Free energy of the ternary alloy on the square-kagome lattice

The infinite square-kagome lattice has sites A to F in each cell (x,y). The bonds are A–B, A–C, A–D, A–F(0,−1), B–C(1,0), B–E, B–F(0,−1), C–D, C–E(−1,0), D–E, D–F, E–F and their translates, where a bare letter means cell 0. Each site holds an atom a, b or c, at equal chemical potentials. aᵢ is 1 if site i holds a, [ab]ᵢⱼ is 1 if the two sites hold one a and one b, both are otherwise 0, and so on. The Boltzmann weight has a factor (3/2)^([ab]ᵢⱼ − [ac]ᵢⱼ) · (1/3)^([bc]ᵢⱼ) for each bond. Z sums these weights on a box of N sites with free boundaries. Bound p = lim (ln Z)/N, which is −βf per site.

Bounds are rounded outwards (lower ones down, upper ones up). Gaps and percentages come from the printed numbers.

Give the states a, b, c independent probabilities (37/75, 37/75, 1/75) on every site. By Gibbs–Bogoliubov, p is at least any state's entropy plus its mean log weight, here 0.7547 + 0.9735 ln(3/2) + 0.0263 ln(2/3) + 0.0263 ln(1/3), so p ≥ 1.1098.

Order the sites by y, then x, then letter, and write the weight as a product of one factor W per site, which depends on that site and on a few earlier ones, its shield. Summing over the last site turns its W into a number R(shield), and so on backwards, so each site multiplies Z by between min R and max R. Moving a positive factor from some sites in one W to their translates in another leaves p unchanged, and can make R more even. Each site is numbered 0, and its shield 1, 2, … is the first k of its list, but always includes those before the semicolon, with which it interacts.
A: F(0,−1); B(−1,0), E(−1,0), F(1,−1), F(−1,0)
B: A, F(0,−1); F(1,−1), B(−1,0), E(−1,0)
C: A, E(−1,0), B(−1,0); B, F(1,−1)
D: C, A; B, F(1,−1), F(−1,0)
E: D, B; F(1,−1), F(−1,0), F(2,−1)
F: E, D; F(−1,0), F(1,−1), F(−2,0)

With nothing moved, only the sites that interact with site 0 matter.
A: W = (3/2)^([ab]₀₁ − [ac]₀₁) · (1/3)^([bc]₀₁), so R(a) = 1 + 3/2 + 2/3 = 19/6, R(b) = 3/2 + 1 + 1/3 = 17/6, R(c) = 2/3 + 1/3 + 1 = 2.
B: W = (3/2)^([ab]₀₁ + [ab]₀₂ − [ac]₀₁ − [ac]₀₂) · (1/3)^([bc]₀₁ + [bc]₀₂), so R(aa) = 1 + 9/4 + 4/9 = 133/36, R(ab) = R(ba) = 2×3/2 + 2/9 = 29/9, R(ac) = R(ca) = 2×2/3 + 1/2 = 11/6, R(bb) = 9/4 + 1 + 1/9 = 121/36, R(bc) = R(cb) = 1 + 2×1/3 = 5/3, R(cc) = 4/9 + 1/9 + 1 = 14/9.
C: W = (3/2)^([ab]₀₁ + [ab]₀₂ + [ab]₀₃ − [ac]₀₁ − [ac]₀₂ − [ac]₀₃) · (1/3)^([bc]₀₁ + [bc]₀₂ + [bc]₀₃). The 27 sums run from R(bcc) = 2/3 + 1/9 + 1/3 = 10/9 to R(aaa) = 1 + 27/8 + 8/27 = 1009/216.
D: W = (3/2)^([ab]₀₁ + [ab]₀₂ − [ac]₀₁ − [ac]₀₂) · (1/3)^([bc]₀₁ + [bc]₀₂), so R(aa) = 1 + 9/4 + 4/9 = 133/36, R(ab) = R(ba) = 2×3/2 + 2/9 = 29/9, R(ac) = R(ca) = 2×2/3 + 1/2 = 11/6, R(bb) = 9/4 + 1 + 1/9 = 121/36, R(bc) = R(cb) = 1 + 2×1/3 = 5/3, R(cc) = 4/9 + 1/9 + 1 = 14/9.
E: W = (3/2)^([ab]₀₁ + [ab]₀₂ − [ac]₀₁ − [ac]₀₂) · (1/3)^([bc]₀₁ + [bc]₀₂), so R(aa) = 1 + 9/4 + 4/9 = 133/36, R(ab) = R(ba) = 2×3/2 + 2/9 = 29/9, R(ac) = R(ca) = 2×2/3 + 1/2 = 11/6, R(bb) = 9/4 + 1 + 1/9 = 121/36, R(bc) = R(cb) = 1 + 2×1/3 = 5/3, R(cc) = 4/9 + 1/9 + 1 = 14/9.
F: W = (3/2)^([ab]₀₁ + [ab]₀₂ − [ac]₀₁ − [ac]₀₂) · (1/3)^([bc]₀₁ + [bc]₀₂), so R(aa) = 1 + 9/4 + 4/9 = 133/36, R(ab) = R(ba) = 2×3/2 + 2/9 = 29/9, R(ac) = R(ca) = 2×2/3 + 1/2 = 11/6, R(bb) = 9/4 + 1 + 1/9 = 121/36, R(bc) = R(cb) = 1 + 2×1/3 = 5/3, R(cc) = 4/9 + 1/9 + 1 = 14/9.
Hence 2 × 14/9 × 10/9 × 14/9 × 14/9 × 14/9 ≤ e^(6p) ≤ 19/6 × 133/36 × 1009/216 × 133/36 × 133/36 × 133/36, and 0.427 ≤ p ≤ 1.321.

At k = 1, move factors from 1 of A to 0 of F; 1 of B to 0 of A and 2 of B to 0 of F.
A: W = (3/2)^([ab]₀₁ − [ac]₀₁ + a₀ + b₀ − b₁) · (1/3)^([bc]₀₁) · (3/5)^a₁, so R(a) = 9/10 + 27/20 + 2/5 = 53/20, R(b) = 3/2 + 1 + 2/9 = 49/18, R(c) = 2 + 1/2 = 5/2.
B: W = (3/2)^([ab]₀₁ + [ab]₀₂ − [ac]₀₁ − [ac]₀₂ − a₁ − a₂ − b₁ − b₂) · (1/3)^([bc]₀₁ + [bc]₀₂), so R(aa) = 4/9 + 1 + 16/81 = 133/81, R(ab) = R(ba) = 2×2/3 + 8/81 = 116/81, R(ac) = R(ca) = 2×4/9 + 1/3 = 11/9, R(bb) = 1 + 4/9 + 4/81 = 121/81, R(bc) = R(cb) = 2/3 + 2×2/9 = 10/9, R(cc) = 4/9 + 1/9 + 1 = 14/9.
C: W = (3/2)^([ab]₀₁ + [ab]₀₂ + [ab]₀₃ − [ac]₀₁ − [ac]₀₂ − [ac]₀₃) · (1/3)^([bc]₀₁ + [bc]₀₂ + [bc]₀₃). The 27 sums run from R(bcc) = 2/3 + 1/9 + 1/3 = 10/9 to R(aaa) = 1 + 27/8 + 8/27 = 1009/216.
D: W = (3/2)^([ab]₀₁ + [ab]₀₂ − [ac]₀₁ − [ac]₀₂) · (1/3)^([bc]₀₁ + [bc]₀₂), so R(aa) = 1 + 9/4 + 4/9 = 133/36, R(ab) = R(ba) = 2×3/2 + 2/9 = 29/9, R(ac) = R(ca) = 2×2/3 + 1/2 = 11/6, R(bb) = 9/4 + 1 + 1/9 = 121/36, R(bc) = R(cb) = 1 + 2×1/3 = 5/3, R(cc) = 4/9 + 1/9 + 1 = 14/9.
E: W = (3/2)^([ab]₀₁ + [ab]₀₂ − [ac]₀₁ − [ac]₀₂) · (1/3)^([bc]₀₁ + [bc]₀₂), so R(aa) = 1 + 9/4 + 4/9 = 133/36, R(ab) = R(ba) = 2×3/2 + 2/9 = 29/9, R(ac) = R(ca) = 2×2/3 + 1/2 = 11/6, R(bb) = 9/4 + 1 + 1/9 = 121/36, R(bc) = R(cb) = 1 + 2×1/3 = 5/3, R(cc) = 4/9 + 1/9 + 1 = 14/9.
F: W = (3/2)^([ab]₀₁ + [ab]₀₂ − [ac]₀₁ − [ac]₀₂ + a₀ + 2b₀) · (1/3)^([bc]₀₁ + [bc]₀₂) · (5/3)^a₀, so R(aa) = 5/2 + 81/16 + 4/9 = 1153/144, R(ab) = R(ba) = 15/4 + 27/8 + 2/9 = 529/72, R(ac) = R(ca) = 5/3 + 9/8 + 2/3 = 83/24, R(bb) = 45/8 + 9/4 + 1/9 = 575/72, R(bc) = R(cb) = 5/2 + 3/4 + 1/3 = 43/12, R(cc) = 10/9 + 1/4 + 1 = 85/36.
Hence 5/2 × 10/9 × 10/9 × 14/9 × 14/9 × 85/36 ≤ e^(6p) ≤ 49/18 × 133/81 × 1009/216 × 133/36 × 133/36 × 1153/144, and 0.478 ≤ p ≤ 1.289.

Next, arbitrary moved factors are optimized for each side separately, the lower one by a local search. The upper bound is then the Markov entropy decomposition, which replaces the entropy per site by that of a site given its shield. Gaps are relative to Δ = p − 0.6103, the gain over uniformly random states, which is 0.538 at the midpoint of the best bounds.
k | shield states | p ≥ | p ≤ | gap/Δ | time
1 | 66 | 1.138 | 1.160 | 4.1% | 0.2 s
2 | 72 | 1.138 | 1.159 | 3.9% | 0.2 s
3 | 162 | 1.1473 | 1.1494 | 0.39% | 0.2 s
4 | 486 | 1.14827 | 1.14864 | 0.069% | 0.5 s
5 | 1,458 | 1.148441 | 1.148463 | 0.0041% | 4 s

The Bethe approximation, 1.1538, lies 0.99% of Δ above the best upper bound. At k = 4, the upper bound is 1.321 with nothing moved, 1.2066 with one-site factors, 1.14871 with pairs and 1.14864 with triples, as with all factors.

The local distribution that attains the k = 5 upper bound has, uncertified, ⟨[ab]ᵢⱼ⟩ = 0.562, ⟨[ac]ᵢⱼ⟩ = 0.020 and ⟨[bc]ᵢⱼ⟩ = 0.010, against 0.487, 0.013 and 0.013 in the product state. With the weight (1/3)^([bc]ᵢⱼ) changed to w^([bc]ᵢⱼ), w = 100/303 gives p ≤ 1.148257 and w = 101/300 gives p ≤ 1.148674. As p is convex in ln w, with slope 2⟨[bc]ᵢⱼ⟩, chords to p ≥ 1.148441 prove 0.0092 ≤ ⟨[bc]ᵢⱼ⟩ ≤ 0.0118, averaged over bonds.